Raising a lower bound with T1 and T2 operators, a few at a time: 7 electrons in 6 orbitals of NF⁺ at 1.40 Å, with one electron removed

NF⁺, with its nuclei 1.40 Å apart along z. We keep 7 electrons in 6 localized ROHF/cc-pVDZ orbitals of the doublet, and freeze the other 8. Filled in the mean field: 1 = s(N), 2 = σ(N–F), 3 = px(F). Half filled: 4 = px(N). Empty: 5 = py(N), 6 = σ*(N–F).

Let a_p and b_p remove an up and a down electron from orbital p, and E_pq = a_p†a_q + b_p†b_q. Then H = Σ h_pq E_pq + ½ Σ (pq|rs) (E_pq E_rs − δ_qr E_ps) is defined by these rounded integrals, with h_pq = h_qp and (pq|rs) = (qp|rs) = (rs|pq). Any others are set to zero. That can drop small repulsion integrals. With that and the rounding, this H is only a model of the active space. Energies are in millihartree.
h11 = −4405, h22 = −5095, h33 = −4354, h44 = −4173, h55 = −4139, h66 = −4201, h12 = −286, h16 = −207, h26 = 61, h34 = −27
(11|11) = 772, (11|22) = 489, (11|33) = 330, (11|44) = 710, (11|55) = 673, (11|66) = 555, (22|22) = 824, (22|33) = 685, (22|44) = 550, (22|55) = 543, (22|66) = 728, (33|33) = 880, (33|44) = 398, (33|55) = 404, (33|66) = 618, (44|44) = 761, (44|55) = 651, (44|66) = 589, (55|55) = 687, (55|66) = 575, (66|66) = 706
(12|12) = 31, (14|14) = 135, (15|15) = 126, (16|16) = 68, (23|23) = 45, (24|24) = 21, (25|25) = 19, (26|26) = 230, (34|34) = 50, (36|36) = 28, (45|45) = 35, (46|46) = 33, (56|56) = 31
(11|12) = −19, (11|16) = −59, (11|26) = 160, (11|34) = 79, (22|12) = 44, (22|16) = 82, (22|26) = −78, (22|34) = −28, (33|12) = 11, (33|16) = 67, (33|26) = −210, (33|34) = −122, (44|12) = 20, (44|26) = 143, (44|34) = 78, (55|12) = 17, (55|26) = 117, (55|34) = 52, (66|12) = 24, (66|16) = 48, (66|26) = −24, (66|34) = −11
(12|16) = 42, (12|26) = 22, (13|14) = 26, (14|23) = 18, (14|24) = 21, (14|46) = 26, (15|25) = 18, (15|56) = 23, (16|26) = −17, (23|36) = −27, (23|46) = 19, (24|36) = 10, (24|46) = 23, (25|56) = 19, (26|34) = 87

Here we take one electron away, and keep the same orbitals and geometry.

E₀ is the lowest energy of this finite-basis H for 6 electrons with total spin 0. ⟨H⟩ is linear in the moments γ_pq = ⟨E_pq⟩ and Γ(pq|rs) = ⟨E_pq E_rs⟩ − δ_qr γ_ps, the spin-free one- and two-electron reduced density matrices (RDMs). As H is real, we can take the state to be real, with γ_pq = γ_qp and Γ(pq|rs) = Γ(rs|pq) = Γ(qp|sr). Minimizing ⟨H⟩ over all values of the moments that meet a chosen set of necessary conditions is a semidefinite program, and gives a lower bound (the variational 2-RDM method, or bootstrap).

Our operators are the excitations E_pq, the triplet excitations M_pq = √6 b_p†a_q, the singlet pairs S_pq = b_q a_p + b_p a_q, the triplet pairs T_pq = √6 a_q a_p, the hole pairs S† and T†, and c_p = √2 a_p and c†. The square roots only clear fractions. Averaging a state over all directions of its spin leaves γ and Γ unchanged, so we always do so, for trial states too. Then γ and Γ determine the averages of our operators' products, through ⟨a_p†a_q⟩ = γ_pq/2, ⟨a_p†b_r†b_s a_q⟩ = [2Γ(pq|rs) + Γ(ps|rq)]/6 and ⟨a_p†a_r†a_s a_q⟩ = [Γ(pq|rs) − Γ(ps|rq)]/6, and the same with a and b exchanged.

The N-representability conditions that we impose are:
- Sum rules, two for the number of electrons and one for the total spin: Σ γ_pp = 6, Σ_r Γ(pq|rr) = 5γ_pq and Σ_r Γ(pr|rq) = −γ_pq.
- The square O†O has ⟨O†O⟩ ≥ 0 for every real combination O of the operators in a chosen basis, so that their moment matrix ⟨A†B⟩ is positive semidefinite. It has a block for each type of operator, and the constant 1 counts as type E. Complete blocks give the P (S, T), Q (S†, T†) and G (E, M) conditions.

For a cubic operator O, the three-body terms cancel in the anticommutator {O†, O} = O†O + OO†, which we take as its square. So ⟨{O†, O}⟩ ≥ 0 is one more condition on the same moments (Erdahl). Cubic operators in the basis get blocks of their own, with entries ⟨{A†, B}⟩. The blocks Ec and Ma hold the products E_pq c_r (spin 1/2) and M_pq a_r (spin 3/2), and if complete they give the T2 condition. Sc and Ta hold S_pq c_r (spin 1/2) and T_pq a_r (spin 3/2), and give T1. Not all are independent, as S_pq c_r + S_qr c_p + S_rp c_q = 0.

This H is small enough to diagonalize, so we do that first. To make a trial state, we take the main kets of the exact lowest state, and optimize and round their amplitudes. This trial state, which we don't normalize, gives an upper bound. In its kets, pq creates the singlet pair a_p†b_q† + a_q†b_p†, and pp creates a_p†b_p†.
ψ = 200|11 22 33⟩ + 103|11 22 34⟩ − 27|11 22 44⟩ − 26|22 33 55⟩ − 23|11 33 66⟩ − 21|22 33 44⟩ − 20|11 26 34⟩ − 16|22 34 55⟩ + 15|16 22 34⟩ + 8|11 23 46⟩ − 8|22 33 66⟩ − 7|11 34 66⟩ − 7|22 34 66⟩ − 6|11 22 66⟩ + 6|11 44 66⟩ − 6|12 33 66⟩ + 5|11 26 33⟩ + 5|16 22 33⟩ + 4|22 44 55⟩ − 3|11 33 44⟩ − 3|12 33 44⟩ − 3|16 22 44⟩ + 3|33 44 66⟩ + 3|33 55 66⟩ − 2|11 33 55⟩ − 2|12 33 55⟩ + 2|12 44 66⟩ + 2|13 24 66⟩ + 2|22 44 66⟩ − 2|26 33 44⟩ + 2|26 34 55⟩ − |12 34 55⟩ − |23 46 55⟩ − |26 33 55⟩ + |34 55 66⟩
Its energy is U ≈ −19558.879. The orbitals hold 1.93, 1.94, 1.60, 0.41, 0.04 and 0.08 electrons. By the gap we mean U minus the lower bound, and by a gain or loss a rise or fall of the lower bound. We also use E₀ to judge our progress and decide when to stop.

We start with every linear and quadratic operator in the basis. The bound is then −19581.04.

At each step we look for single operators or small groups that would rule out the current minimizer, and shortlist them, mainly by cheap estimates that use ψ. We try each candidate by solving again, and keep the one that raises the bound most per operator. Those that we show or work through are picked afterwards: the winner, and a sample that favours large gains and violations. Choices are made before rounding, and ties or very near ties are broken arbitrarily. Gains, losses and computed bounds follow from the rounded gaps, so a very small gain or loss shows as zero. Moments, matrix entries, weights and other diagnostics are each rounded from unrounded values, so they can disagree in the last digits, or show as zero when small. Numbers are computed in floating point unless they are called proved. Proved bounds are rounded outwards, and the windows between them come from the printed numbers. By the minimizer we mean the optimal moments, taken near their analytic centre if they aren't unique.

The dual solution is a certificate: it writes ⟨H⟩ as the bound plus nonnegative terms, such as weighted squares. A term's slack is its value in ψ, so the slacks add up to the gap and show where the bound, or ψ, falls short. In a tight certificate, an operator's square can therefore have a large weight only if the operator nearly annihilates ψ. A certificate's split into squares isn't unique, so squares that we quote in different places can come from different splits.

Step 1. The gap is 22.16. We try 13 candidates, and show 6.
Terms with most slack, taking at most one from each block: the square of E26 − 0.89 E33 − 0.58 E22 + 2.17 + … with weight 288 has 7; the square of S11† + 0.32 S12† + 0.24 S26† + 0.2 S22† + … with weight 157 has 2.3.
The off-diagonal moments that lower the minimizer's energy most, relative to ψ, are Γ(26|26) = −0.24 (−0.19 in ψ; coefficient 230 in ⟨H⟩, counting every term with this moment), Γ(16|33) = 0.09 (0.14 in ψ; coefficient 134 in ⟨H⟩), Γ(15|15) = −0.32 (−0.26 in ψ; coefficient 126 in ⟨H⟩) and Γ(14|14) = −0.159 (−0.126 in ψ; coefficient 135 in ⟨H⟩).
Gains from some candidates: M11a3 and M13a6 → 0.90; S14c5 → 0.49; S14c5, S36c5 and S46c5 → 1.73; S36c2 → 0.16; T12a6 → 0.69; T34a5 → 0.69.
A larger group can help where its members can't. So when progress is slow, we may also add many of a block's operators at once, and repeatedly drop those that the certificate needs least. Of the groups along the way that are small enough for one step (never over 14) and keep over 15% of the gain that the pruning starts with, we take the one that gains most per operator. Blocks that are hardly violated or lack fewer than four operators are left out. A dash means that the operators added gain too little to be worth pruning, or that pruning left no such group. In blocks Ec, Ma and Sc the pruning starts from only 64 of the missing operators.
block | lowest eigenvalue if complete | missing operators | gain from all | group left by pruning | its gain | per operator
Ec | −0.18 | 216 | 19.93 | E11c1, E11c6, E14c4, E15c5, E16c1, E21c2, E31c4, E33c1, E33c6, E36c3, E36c4, E43c6, E61c6, E62c1 | 3.51 | 0.25
Ma | −0.14 | 90 | 12.78 | M11a3, M12a4, M13a6, M14a6, M22a4, M64a6 | 4.52 | 0.75
Sc | −0.13 | 90 | 10.29 | S11c6, S14c5, S16c2, S22c6, S33c2, S33c6, S34c2, S44c1, S44c6, S55c6 | 3.77 | 0.38
Ta | −0.043 | 20 | 1.65 | – | – | –
We keep M11a3, M12a4, M13a6, M14a6, M22a4 and M64a6.

If a square averages to −v at the minimizer, forcing it up to zero should raise the bound by about kv²/2, where k is its stiffness. A new operator often gains more than that, since it allows other squares too. One extra solve gives the stiffness of every square: 1/k = gᵀ(∇²Φ)⁻¹g, where g is the gradient of that average with respect to the independent moments, and Φ = −μ Σ log det is the interior-point solver's barrier, summed over the blocks and scalar inequalities, at the central path's point with μ = gap/200.

Step 2. The gap is 17.64. We try 48 candidates, and show 8.
Slack in each block or other part of the certificate, leaving out any that rounds to zero: E 9.0, M 2.5, S 1.0, S† 2.7, T† 0.4, Ma 2.0.
The minimizer has Γ(44|44) = 0.061 (0.038 in ψ) and Γ(34|43) = 0.377 (0.352 in ψ; coefficient 50 in ⟨H⟩). For A = M43a4 and B = M14a6,
⟨{A†, A}⟩ = 3γ44 − Γ(33|44) − 2Γ(34|43) − 3Γ(44|44) = −0.009
⟨{A†, B}⟩ = 2Γ(14|36) + Γ(16|34) = −0.16, ⟨{B†, B}⟩ = 3γ11 − 2Γ(11|44) − 2Γ(11|66) − Γ(14|41) − Γ(16|61) + Γ(44|66) − Γ(46|64) = 4.46
So O = A + 0.04B has ⟨{O†, O}⟩ = −0.015, against 0.020 in ψ.
Adding M43a4 would give the enlarged matrix the lowest eigenvalue −0.026, whose eigenvector's square has stiffness 210, which suggests a gain of 0.07. It gains 0.14.
Other candidates:
add | lowest eigenvector of the enlarged matrix | eigenvalue −v | eigenvector's square in ψ | k | kv²/2 | gain
M13a4, M41a3 | M13a4 + 0.1 M41a3 | −0.046 | 0.012 | 130 | 0.14 | 0.17
M33a4 | 0.7 M11a3 + 0.5 M64a6 − 0.4 M13a6 + 0.2 M33a4 + … | −0.0013 | 0.023 | 7500 | 0.01 | 0.03
M61a3 | 0.7 M11a3 + 0.5 M64a6 − 0.3 M22a4 + 0.05 M61a3 + … | −0.0091 | 0.010 | 6800 | 0.28 | 0.51
S11c5, S33c5, S44c5 | 0.8 S33c5 + 0.6 S11c5 + 0.2 S44c5 | −0.075 | 0.069 | 93 | 0.26 | 0.37
S25c1 | S25c1 | −0.0057 | 0.0026 | 320 | 0.01 | 0.00
S33c5, S44c5 | S33c5 + 0.2 S44c5 | −0.054 | 0.086 | 55 | 0.08 | 0.10
T34a5 | T34a5 | −0.022 | 0.0092 | 530 | 0.13 | 0.11
We keep M61a3, which takes two electrons from s(N) and px(F) and puts one into σ*(N–F).

Step 3. The gap is 17.13. We try 48 candidates, and show 6.
Gains from some candidates: E13c4, E14c3 and E41c3 → 0.12; M21a3 → 0.18; M31a6 → 0.18; M33a4 → 0.11; M41a2 → 0.22; T34a5 → 0.13.
We again add many operators at once and prune them. In blocks Ec, Ma and Sc the pruning starts from only 64 of the missing operators.
block | lowest eigenvalue if complete | missing operators | gain from all | group left by pruning | its gain | per operator
Ec | −0.16 | 216 | 14.90 | – | – | –
Ma | −0.12 | 83 | 7.75 | M11a4, M13a4, M31a4, M41a2, M41a3, M43a4, M61a4 | 1.89 | 0.27
Sc | −0.14 | 90 | 6.10 | S11c6, S13c4, S14c3, S16c2, S22c6, S33c2, S33c6, S34c2, S36c4, S44c1, S44c6, S55c2, S55c6, S66c2 | 2.94 | 0.21
Ta | −0.032 | 20 | 0.30 | – | – | –
We keep M11a4, M13a4, M31a4, M41a2, M41a3, M43a4 and M61a4.

Step 4. The gap is 15.24. We try 48 candidates, and show 11.
Terms with most slack: the square of E26 − 0.8 E33 − 0.58 E22 + 2.05 + … with weight 310 has 5.7; the square of S11† + 0.3 S12† + 0.24 S22† + 0.2 S26† + … with weight 168 has 1.4.
(a) The minimizer has Γ(44|44) = 0.056 (0.038 in ψ). For A = M43a4, B = M63a6, C = M13a6 and D = M22a4,
⟨{A†, A}⟩ = 3γ44 − Γ(33|44) − 2Γ(34|43) − 3Γ(44|44) = 0.0165
⟨{A†, B}⟩ = −Γ(44|66) − 2Γ(46|64) = −0.0460, ⟨{B†, B}⟩ = 3γ66 − Γ(33|66) − 2Γ(36|63) − 3Γ(66|66) = 0.208
⟨{A†, C}⟩ = −2Γ(14|46) − Γ(16|44) = 0.0416, ⟨{B†, C}⟩ = 3γ16 − Γ(13|36) − 2Γ(16|33) − 3Γ(16|66) = 0.170, ⟨{C†, C}⟩ = 3γ11 − 2Γ(11|33) − 2Γ(11|66) − Γ(13|31) − Γ(16|61) + Γ(33|66) − Γ(36|63) = 1.13
⟨{A†, D}⟩ = −Γ(22|34) − 2Γ(23|42) = −0.0213, ⟨{B†, D}⟩ = 0, ⟨{C†, D}⟩ = 0, ⟨{D†, D}⟩ = 3γ22 − 3Γ(22|22) − Γ(22|44) − 2Γ(24|42) = 0.17
So O = A + 0.3B − 0.1C + 0.1D has ⟨{O†, O}⟩ = −0.0022, against 0.0059 in ψ.
Adding M63a6 would give eigenvalue −0.013 and stiffness 1800, so we expect 0.15. It gains 0.34.
(b) The minimizer has γ33 = 1.569 (1.603 in ψ) and Γ(13|46) = 0.020 (0.006 in ψ; coefficient 0 in ⟨H⟩). For A = M31a4, B = M11a6 and C = M41a3,
⟨{A†, A}⟩ = 3γ33 − 2Γ(11|33) + Γ(11|44) − Γ(13|31) − Γ(14|41) − 2Γ(33|44) − Γ(34|43) = 0.091
⟨{A†, B}⟩ = −2Γ(13|46) − Γ(16|43) = −0.009, ⟨{B†, B}⟩ = 3γ11 − 3Γ(11|11) − Γ(11|66) − 2Γ(16|61) = 0.019
⟨{A†, C}⟩ = −3Γ(34|34) = 0.573, ⟨{B†, C}⟩ = −2Γ(14|36) − Γ(16|34) = 0.09, ⟨{C†, C}⟩ = 3γ44 + Γ(11|33) − 2Γ(11|44) − Γ(13|31) − Γ(14|41) − 2Γ(33|44) − Γ(34|43) = 3.60
So O = A + 0.7B − 0.2C has ⟨{O†, O}⟩ = −0.023, against 0.086 in ψ.
Adding M11a6 would give eigenvalue −0.022 and stiffness 660, so we expect 0.16. It gains 0.21.
Gains from other candidates: M21a3 → 0.07; M22a3 → 0.15; M23a4 → 0.01; M31a6 → 0.22; M32a4 → 0.03; M33a5, M43a5 and M53a4 → 0.05; M61a2 → 0.05; S11c3, S11c4 and S33c4 → 0.19; T12a6, T13a4 and T23a4 → 0.02.
We keep M63a6, which takes two electrons from px(F) and σ*(N–F) and puts one into σ*(N–F). The new certificate has M63a6 in the square of M11a3 − 0.47 M13a6 − 0.44 M12a4 + 0.2 M63a6 + …, with weight 47, and its cross terms with M63a6 supply 37 of the coefficient 68 of Γ(16|61) in ⟨H⟩.

Step 5. The gap is 14.90. We try 48 candidates, and show 4.
Off the diagonal, the energy is lowered most by Γ(26|26) = −0.23 (−0.19 in ψ; coefficient 230 in ⟨H⟩), Γ(26|34) = −0.325 (−0.298 in ψ; coefficient 174 in ⟨H⟩) and Γ(16|33) = 0.114 (0.142 in ψ; coefficient 134 in ⟨H⟩).
Gains from some candidates: M21a4 → 0.21; S33c1, S44c1 and S55c1 → 0.16; S36c4, S44c6 and S46c3 → 0.05; T12a3, T12a4 and T23a6 → 0.01.
We again add many operators at once and prune them. In blocks Ec, Ma and Sc the pruning starts from only 64 of the missing operators.
block | lowest eigenvalue if complete | missing operators | gain from all | group left by pruning | its gain | per operator
Ec | −0.10 | 216 | 12.67 | E11c3, E11c4, E16c3, E22c3, E26c3, E26c4, E31c1, E33c4, E34c3, E43c4, E44c3, E44c4, E62c4 | 1.49 | 0.11
Ma | −0.074 | 75 | 5.52 | M12a3, M21a3, M22a3, M23a6, M62a3, M62a4 | 1.60 | 0.27
Sc | −0.089 | 90 | 4.44 | S11c6, S16c2, S22c6, S33c1, S33c2, S33c6, S34c2, S44c1, S44c2, S46c3, S55c1, S55c2, S55c6, S66c2 | 2.23 | 0.16
Ta | −0.011 | 20 | 0.05 | – | – | –
We keep M12a3, M21a3, M22a3, M23a6, M62a3 and M62a4.

Step 6. The gap is 13.30. We try 48 candidates, and show 5.
Gains from some candidates: M11a2 → 0.01; M41a6 → 0.26; M61a5 → 0.03; S33c1, S44c1 and S55c1 → 0.22; T13a4 and T34a6 → 0.02.
We again add many operators at once and prune them. In blocks Ec, Ma and Sc the pruning starts from only 64 of the missing operators.
block | lowest eigenvalue if complete | missing operators | gain from all | group left by pruning | its gain | per operator
Ec | −0.094 | 216 | 11.08 | E11c3, E11c4, E16c3, E22c3, E26c4, E31c1, E33c4, E43c4, E44c3, E44c4 | 0.61 | 0.061
Ma | −0.069 | 69 | 3.92 | M12a6, M31a2, M42a6, M61a2 | 0.93 | 0.23
Sc | −0.092 | 90 | 3.43 | S11c2, S11c6, S14c3, S22c1, S22c6, S33c2, S33c6, S34c2, S36c4, S44c1, S44c6, S55c6, S66c1, S66c2 | 1.41 | 0.10
Ta | −0.0088 | 20 | 0.04 | – | – | –
We keep M41a6, which takes two electrons from s(N) and σ*(N–F) and puts one into px(N).

Step 7. The gap is 13.04. We try 48 candidates, and show 7.
The minimizer has γ44 = 0.428 (0.410 in ψ) and γ55 = 0.060 (0.037 in ψ). For A = S44c1, B = S55c1 and C = S33c1,
⟨{A†, A}⟩ = 8 − 4γ11 − 8γ44 + 4Γ(11|44) + 4Γ(44|44) = 0.109
⟨{A†, B}⟩ = 4Γ(45|45) = 0.080, ⟨{B†, B}⟩ = 8 − 4γ11 − 8γ55 + 4Γ(11|55) + 4Γ(55|55) = 0.08
⟨{A†, C}⟩ = 4Γ(34|34) = −0.74, ⟨{B†, C}⟩ = 4Γ(35|35) = 0.04, ⟨{C†, C}⟩ = 8 − 4γ11 − 8γ33 + 4Γ(11|33) + 4Γ(33|33) = 4.75
So O = A − 0.6B + 0.2C has ⟨{O†, O}⟩ = −0.074, against 0.083 in ψ.
Adding S33c1, S44c1 and S55c1 would give eigenvalue −0.059 and stiffness 120, so we expect 0.21. They gain 0.18, though none of them helps alone.
Other candidates:
add | eigenvector | −v | in ψ | k | kv²/2 | gain
M31a2 | 0.5 M12a3 + 0.5 M11a4 + 0.3 M64a6 − 0.3 M31a2 + … | −0.016 | 0.039 | 710 | 0.09 | 0.22
M34a5, M43a5, M53a4 | 0.8 M43a5 + 0.6 M53a4 − 0.1 M34a5 | −0.053 | 0.013 | 200 | 0.28 | 0.22
M54a5 | 0.7 M64a6 + 0.4 M63a6 + 0.3 M54a5 − 0.2 M22a4 + … | −0.0029 | 0.0058 | 7000 | 0.03 | 0.13
M61a5 | M61a5 | −0.0086 | 0.021 | 220 | 0.01 | 0.04
S11c5, S12c5, S44c5 | 0.9 S11c5 − 0.5 S12c5 + 0.1 S44c5 | −0.035 | 0.023 | 150 | 0.09 | 0.15
T13a4, T34a6 | 0.9 T34a6 − 0.5 T13a4 | −0.0056 | 0.0012 | 270 | <0.01 | 0.02
We keep M31a2, which takes two electrons from s(N) and σ(N–F) and puts one into px(F). The new certificate has M31a2 in the square of M22a3 + 0.7 M11a4 + 0.65 M11a3 + 0.4 M21a3 − 0.21 M31a2 + …, with weight 17, and its cross terms with M31a2 supply 8.8 of the coefficient 45 of Γ(23|23) in ⟨H⟩.

Step 8. The gap is 12.82. We try 40 candidates, and show 7.
The minimizer has γ11 = 1.912 (1.929 in ψ) and γ33 = 1.580 (1.603 in ψ). For A = M13a4, B = M31a4, C = M11a6 and D = M41a3,
⟨{A†, A}⟩ = 3γ11 − 2Γ(11|33) − 2Γ(11|44) − Γ(13|31) − Γ(14|41) + Γ(33|44) − Γ(34|43) = 0.0583
⟨{A†, B}⟩ = −3Γ(13|13) = −0.0588, ⟨{B†, B}⟩ = 3γ33 − 2Γ(11|33) + Γ(11|44) − Γ(13|31) − Γ(14|41) − 2Γ(33|44) − Γ(34|43) = 0.0965
⟨{A†, C}⟩ = Γ(13|64) − Γ(14|63) = −0.0004, ⟨{B†, C}⟩ = −2Γ(13|46) − Γ(16|43) = −0.0072, ⟨{C†, C}⟩ = 3γ11 − 3Γ(11|11) − Γ(11|66) − 2Γ(16|61) = 0.014
⟨{A†, D}⟩ = 3Γ(14|14) = −0.4337, ⟨{B†, D}⟩ = −3Γ(34|34) = 0.5490, ⟨{C†, D}⟩ = −2Γ(14|36) − Γ(16|34) = 0.011, ⟨{D†, D}⟩ = 3γ44 + Γ(11|33) − 2Γ(11|44) − Γ(13|31) − Γ(14|41) − 2Γ(33|44) − Γ(34|43) = 3.562
So O = A − 0.9B − 0.6C + 0.26D has ⟨{O†, O}⟩ = −0.0050, against 0.074 in ψ.
Adding M11a6 would give eigenvalue −0.0024 and stiffness 1200, so we expect less than 0.01. It gains 0.02.
Other candidates:
add | eigenvector | −v | in ψ | k | kv²/2 | gain
M24a6 | 0.6 M22a4 + 0.4 M63a6 + 0.4 M23a6 + 0.1 M24a6 + … | −0.0082 | 0.0079 | 2500 | 0.08 | 0.25
M34a5, M43a5, M53a4 | 0.8 M43a5 + 0.6 M53a4 − 0.1 M34a5 | −0.047 | 0.012 | 200 | 0.22 | 0.16
M54a5 | 0.7 M64a6 + 0.3 M63a6 + 0.3 M54a5 − 0.3 M22a4 + … | −0.0034 | 0.010 | 9900 | 0.06 | 0.16
M61a2 | 0.7 M31a4 − 0.7 M13a4 − 0.2 M41a3 − 0.023 M61a2 | −0.0023 | 0.044 | 1600 | <0.01 | 0.02
S33c1, S44c1, S55c1 | 0.8 S44c1 − 0.5 S55c1 + 0.1 S33c1 | −0.049 | 0.049 | 120 | 0.14 | 0.12
T13a4, T34a6 | 0.8 T34a6 − 0.5 T13a4 | −0.0057 | 0.0014 | 270 | <0.01 | 0.01
We keep M24a6, which takes two electrons from px(N) and σ*(N–F) and puts one into σ(N–F).

Step 9. The gap is 12.57. We try 48 candidates, and show 6.
Gains from some candidates: M21a4 → 0.16; M32a4 → 0.02; M33a4 → 0.19; M54a5 → 0.19; S33c1, S44c1 and S55c1 → 0.07; T12a6, T13a4 and T34a6 → 0.00.
We again add many operators at once and prune them. In blocks Ec, Ma and Sc the pruning starts from only 64 of the missing operators.
block | lowest eigenvalue if complete | missing operators | gain from all | group left by pruning | its gain | per operator
Ec | −0.067 | 216 | 10.40 | E11c3, E11c4, E16c3, E22c3, E26c4, E31c1, E33c4, E34c4, E43c4, E44c4, E55c4 | 0.75 | 0.068
Ma | −0.049 | 66 | 3.19 | M12a6, M42a6, M61a2 | 0.54 | 0.18
Sc | −0.064 | 90 | 2.76 | S11c2, S11c6, S22c1, S22c6, S33c1, S33c2, S34c2, S44c1, S44c2, S44c6, S55c1, S55c6, S66c1, S66c2 | 0.70 | 0.050
Ta | −0.0017 | 20 | 0.00 | – | – | –
We keep M33a4, which takes two electrons from px(F) and px(N) and puts one into px(F).

Step 10. The gap is 12.38. We try 47 candidates, and show 9.
Slack by part: E 6.1, M 0.8, S 0.7, S† 2.2, T† 0.2, Ma 2.4.
The minimizer has γ44 = 0.429 (0.410 in ψ) and γ66 = 0.095 (0.081 in ψ). For A = S36c4, B = S46c3 and C = S44c6,
⟨{A†, A}⟩ = 4 − 2γ33 − 2γ44 − 2γ66 + Γ(33|44) + 2Γ(33|66) + 2Γ(36|63) + Γ(44|66) = 0.336
⟨{A†, B}⟩ = −2 + γ33 + γ44 + γ66 − Γ(33|66) + Γ(34|43) − Γ(36|63) − Γ(44|66) − Γ(46|64) = 0.372, ⟨{B†, B}⟩ = 4 − 2γ33 − 2γ44 − 2γ66 + Γ(33|44) + Γ(33|66) + 2Γ(44|66) + 2Γ(46|64) = 0.43
⟨{A†, C}⟩ = 2γ34 − 2Γ(34|44) − 2Γ(34|66) − 2Γ(36|64) = 1.258, ⟨{B†, C}⟩ = 2γ34 − 2Γ(34|44) + 2Γ(36|64) = 1.24, ⟨{C†, C}⟩ = 8 − 8γ44 − 4γ66 + 4Γ(44|44) + 4Γ(44|66) = 4.65
So O = A − 0.3B − 0.2C has ⟨{O†, O}⟩ = −0.017, against 0.0090 in ψ.
Adding S36c4, S44c6 and S46c3 would give eigenvalue −0.016 and stiffness 320, so we expect 0.04. They gain 0.07, though none of them helps alone.
Other candidates:
add | eigenvector | −v | in ψ | k | kv²/2 | gain
M21a4 | 0.5 M64a6 + 0.4 M21a4 − 0.4 M11a3 + 0.4 M22a4 + … | −0.0061 | 0.020 | 2800 | 0.05 | 0.13
M23a4 | 0.8 M13a4 − 0.6 M23a4 − 0.2 M31a4 + 0.1 M41a3 | −0.0055 | 0.015 | 390 | 0.01 | 0.03
M31a6 | 0.7 M64a6 + 0.4 M33a4 − 0.3 M22a4 + 0.2 M31a6 + … | −0.0025 | 0.0083 | 2900 | 0.01 | 0.04
M34a6, M44a6 | 0.8 M13a4 − 0.4 M31a4 − 0.3 M44a6 + 0.1 M41a3 + … | −0.0068 | 0.021 | 840 | 0.02 | 0.07
M42a6 | 0.8 M42a6 − 0.3 M43a4 − 0.3 M22a3 − 0.2 M12a4 + … | −0.015 | 0.0077 | 960 | 0.11 | 0.20
M43a6 | 0.9 M13a4 − 0.4 M31a4 + 0.2 M41a3 − 0.1 M43a6 | −0.0018 | 0.027 | 820 | <0.01 | 0.02
M61a2 | 0.8 M13a4 − 0.6 M31a4 + 0.2 M41a3 + 0.018 M61a2 | −0.0014 | 0.033 | 1200 | <0.01 | 0.01
S11c5, S44c5, S66c5 | S11c5 + 0.1 S44c5 + 0.06 S66c5 | −0.036 | 0.0044 | 140 | 0.09 | 0.11
We keep M42a6, which takes two electrons from σ(N–F) and σ*(N–F) and puts one into px(N). Since M42a6 takes an electron from the nearly empty σ*(N–F), and its adjoint puts an electron into the nearly full σ(N–F), both nearly annihilate ψ, and its square averages to only 0.040 there. The new certificate has M42a6 in the square of M11a4 − 0.85 M42a6 − 0.73 M11a3 + 0.48 M12a4 + …, with weight 11, and its cross terms with M42a6 supply 28 of the coefficient 52 of Γ(14|64) in ⟨H⟩.

At steps 2 and 4 we also tried adding many operators at once and pruning them, but got no better small group. With 26 operators added, the bound is −19571.06 and the gap is 12.18. We stop here, after trying two more steps and undoing them, because they gain little per operator. The first one's best candidate, M21a4, would gain only 0.15. Adding many operators at once and pruning them gives no better small group.

To judge what completing one block would gain, we can add up kv²/2 over the negative eigenvectors that it would have at the last minimizer:
block | lowest eigenvalue | Σ kv²/2 | gain
Ec | −0.072 | 11 | 10.01
Ma | −0.050 | 2.5 | 2.80
Sc | −0.067 | 2.5 | 2.50
Ta | −0.0052 | 0.02 | 0.01
Completing every cubic block would leave a gap of 2.163.

Call an orbital full if it holds over 1.5 electrons in ψ, empty if under 0.5, and otherwise half-full. This is what the bound loses when a whole class of operators is taken out of the basis, leaving aside the constant and any linear operators:
block | takes electrons from | puts them into | operators | loss
Ma | full, full | full | 5 | 5.37
Ma | empty, full | full | 8 | 4.85
Ma | empty, empty | full | 2 | 2.33
Ma | full, full | empty | 4 | 1.89
Ma | empty, full | empty | 6 | 2.31
Ma | empty, empty | empty | 1 | 1.10

The sum-of-squares certificate for the conditions that we chose, rounded to rational numbers and verified in exact arithmetic, proves E₀ ≥ −19571.07. These are some of its main squares:
weight | operator | slack
308 | E26 − 0.76 E33 − 0.45 E22 + 1.72 + … | 5.0
71 | M11a3 + 0.43 M64a6 + 0.33 M22a3 − 0.32 M13a6 + … | 0.6
39 | M22a4 + 0.61 M11a4 + 0.6 M63a6 + 0.45 M22a3 + … | 0.8
20 | M64a6 + 0.48 M63a6 − 0.44 M11a4 + 0.4 M33a4 + … | 0.2
18 | M22a3 + 0.85 M11a4 − 0.54 M63a6 + 0.44 M43a4 + … | 0.5
5.6 | M43a4 − 0.84 M42a6 − 0.68 M63a6 − 0.43 M62a4 + … | 0.1
To see why M11a3 and M13a6 go together, note that (M11a3)†|16 22 34⟩ = (M13a6)†|11 22 34⟩. These kets have amplitudes 15 and 103 in ψ, so they cancel in the adjoint of M11a3 − 0.15 M13a6. Its square averages to 0.025 in ψ, against 0.047 for M11a3 alone.

With the trial state, we have proved −19571.07 ≤ E₀ ≤ −19558.87, a window of 12.20. Our earlier diagonalization gave E₀ ≈ −19559.36, so the lower bound is off by 11.71 and the upper by 0.49.